Onsager's lower bound for Fr²⁺

The francium ion Fr²⁺ has 85 electrons and a fixed nucleus, with H = Σᵢ(−½∇ᵢ² − 87/rᵢ) + W (continuum, nonrelativistic, atomic units), where W sums 1/rᵢⱼ over 3570 pairs. Bound its lowest energy E by replacing W with a one-electron potential.

Bounds are rounded outwards (lower ones down, upper ones up). Gaps and percentages come from the printed numbers.

The Hartree–Fock determinant [Xe] 4f¹⁴ 5d¹⁰ 6s² 6p⁵ ²P° gives E ≤ −22474. Its repulsion, 8394, is a spherical Hartree energy of 8788 less X = 394 for exchange and self-interaction. Dropping W leaves hydrogenic shells with 2, 8, 18, 32 and 25 electrons, so E ≥ −87²(2/2 + 8/8 + 18/18 + 32/32 + 25/50) ≥ −34061.

Smear each electron into a unit cloud ∝ exp(−|x − xᵢ|²/s²). By Newton's theorem two clouds repel by at most 1/rᵢⱼ, and the 85 clouds minus any screening charge σ have positive Coulomb energy, a square that we drop. If σ is a sum of Gaussians with charges q and radii a,

W ≥ Σᵢu(rᵢ) − D,  u(r) = Σq erf(r/√(a² + s²))/r − 1/(√(2π)s),  D = ΣΣqq′/√(π(a² + a′²)).

The electrons are now independent, so E is at least the sum of the 85 lowest levels of −½∇² − 87/r + u, less D. One Gaussian, with q = 63.6, a = 0.22 and s = 0.061, makes u = 63.6 erf(r/√0.052121)/r − 1/(0.061√(2π)) and D = 63.6²/(0.22√(2π)) ≤ 7335.03. Sturm counts bound the levels from below, per electron: 1s² −3477.50, 2s² −649.05, 2p⁶ −646.06, 3s² −160.87, 3p⁶ −155.55, 3d¹⁰ −144.16, 4s² −50.27, 4p⁶ −46.39, 4d¹⁰ −38.20, 5s² −28.35, 5p⁶ −26.82, 4f¹⁴ −25.63, 5d¹⁰ −23.78, 6s² −19.73, 5f⁵ −19.00, so E ≥ −16535.68 − 7335.03 ≥ −23871.

Mean radii run from 0.017 to 2.2, so let each electron take, at each r, the allowed s that makes u largest. Each row refits the parameters (the first four rows start from the later ones), and its gap is measured from −22474.

Gaussians in σ | total charge | allowed widths | E ≥ | gap | gap/X | seconds
1 | 63.6 | 0.061 | −23871 | 1397 | 3.55 | 0.7
6 | 84.74 | 0.047 | −23326 | 852 | 2.16 | 0.7
5 | 84.9 | 0.028, 0.1 | −23021 | 547 | 1.39 | 1
6 | 84.5 | 0.021, 0.052, 0.14 | −22945 | 471 | 1.20 | 1
1 | 63.4 | all | −23611 | 1137 | 2.89 | 0.4
2 | 75.2 | all | −22956 | 482 | 1.22 | 0.5
3 | 81.5 | all | −22878 | 404 | 1.03 | 1
4 | 83.7 | all | −22859 | 385 | 0.977 | 2
5 | 83.8 | all | −22857 | 383 | 0.972 | 2
6 | 84.8 | all | −22856 | 382 | 0.970 | 2

Of the first row's gap, more Gaussians alone remove 39%, free widths alone 19%, and both 73%.

With the single width 0.047, (q, a) = (0.74, 0.046), (4.9, 0.057), (14.7, 0.11), (31.7, 0.28), (22.9, 0.7), (9.8, 1.7) gives D ≤ 8282.42 and, per electron, the lower bounds 1s² −3401.04, 2s² −598.74, 2p⁶ −588.93, 3s² −150.05, 3p⁶ −142.01, 3d¹⁰ −123.74, 4s² −41.32, 4p⁶ −37.32, 4d¹⁰ −29.09, 4f¹⁴ −17.21, 5s² −14.81, 5p⁶ −13.34, 5d¹⁰ −10.71, 6s² −9.51, 6p⁵ −9.17, so E ≥ −15042.73 − 8282.42 ≥ −23326.

The last row's (q, a) = (1.5, 0.016), (5.1, 0.044), (14.6, 0.11), (32.2, 0.29), (21.2, 0.69), (10.2, 1.6) gives D ≤ 8700.35 (the unrounded sum of self-energies near 56.1, 236, 773, 1426, 260, 25.9 and cross terms near 184, 222, 188, 52.0, 10.8, 709, 632, 176, 36.7, 1710, 500, 105, 1029, 228, 140). At a few radii, with one term for each Gaussian and the smeared electron's self-energy last, adding the terms as rounded:

r | best s | u(r) | screened charge 87 − ru
0.01 | 0.012 | 78 + 124 + 148 + 125 + 35 + 7 − 33 = 484 | 82.2
0.03 | 0.017 | 47 + 107 + 145 + 125 + 35 + 7 − 23 = 443 | 73.7
0.1 | 0.037 | 15.0 + 50.3 + 113.4 + 119.6 + 34.4 + 7.2 − 10.8 = 329.1 | 54.1
0.3 | 0.087 | 5.0 + 17.0 + 48.5 + 90.0 + 32.4 + 7.1 − 4.6 = 195.4 | 28.4
1 | 0.31 | 1.50 + 5.10 + 14.60 + 32.17 + 19.90 + 6.27 − 1.29 = 78.25 | 8.8
3 | 1.1 | 0.50 + 1.70 + 4.87 + 10.73 + 7.06 + 3.30 − 0.36 = 27.80 | 3.6

Its lowest levels, beside those of the bare nucleus:

subshell | electrons | −87²/2n² | level ≥ | running sum
1s | 2 | −3785 | −3315.81 | −6631.62
2s | 2 | −946 | −573.36 | −7778.34
2p | 6 | −946 | −555.45 | −11111.04
3s | 2 | −421 | −143.35 | −11397.74
3p | 6 | −421 | −134.32 | −12203.66
3d | 10 | −421 | −116.99 | −13373.56
4s | 2 | −237 | −35.78 | −13445.12
4p | 6 | −237 | −31.61 | −13634.78
4d | 10 | −237 | −23.72 | −13871.98
4f | 14 | −237 | −12.78 | −14050.90
5s | 2 | −151 | −8.15 | −14067.20
5p | 6 | −151 | −6.57 | −14106.62
5d | 10 | −151 | −3.83 | −14144.92
6s | 2 | −105 | −1.83 | −14148.58
6p | 5 | −105 | −1.39 | −14155.53

So E ≥ −14155.53 − 8700.35 ≥ −22856, and the gap of 382 is 1.7% of the upper bound's size and 4.6% of the repulsion. Deleting each Gaussian in turn, without refitting, costs 61, 341, 1268, 2157, 370 and 32.

Evaluating each step in the determinant splits the gap (uncertified):

source | first row | last row
smearing | 558 | 165
square: clouds about their spherical mean | 317 | 212
square: that mean minus σ | 405 | 1
the rest: orbital relaxation, mesh and rounding | 117 | 4

The hole energy, u minus the potential of σ, stands in for exchange. Per electron:

orbital | ⟨r⟩ | s there | exchange | hole energy | ratio
1s | 0.017 | 0.014 | −30.6 | −46.5 | 1.5
2s | 0.073 | 0.030 | −12.7 | −22.1 | 1.7
2p | 0.062 | 0.027 | −12.7 | −24.5 | 1.9
3s | 0.18 | 0.057 | −6.51 | −11.8 | 1.8
3p | 0.17 | 0.055 | −6.37 | −12.4 | 1.9
3d | 0.15 | 0.049 | −6.22 | −13.1 | 2.1
4s | 0.39 | 0.11 | −3.50 | −6.33 | 1.8
4p | 0.39 | 0.11 | −3.35 | −6.39 | 1.9
4d | 0.39 | 0.11 | −3.07 | −6.34 | 2.1
4f | 0.39 | 0.11 | −2.62 | −6.10 | 2.3
5s | 0.84 | 0.26 | −1.47 | −2.85 | 1.9
5p | 0.89 | 0.27 | −1.32 | −2.71 | 2.1
5d | 1.0 | 0.31 | −0.989 | −2.34 | 2.4
6s | 2.0 | 0.71 | −0.457 | −1.02 | 2.2
6p | 2.2 | 0.79 | −0.366 | −0.891 | 2.4

Summed over the determinant's electrons, hole energies overshoot exchange by 32, 90, 116, 105, 25 and 3.8 in shells n = 1, 2, 3, 4, 5 and 6. The gap is 335 times the 6p orbital's binding energy, 1.14, far too coarse for ionization energies.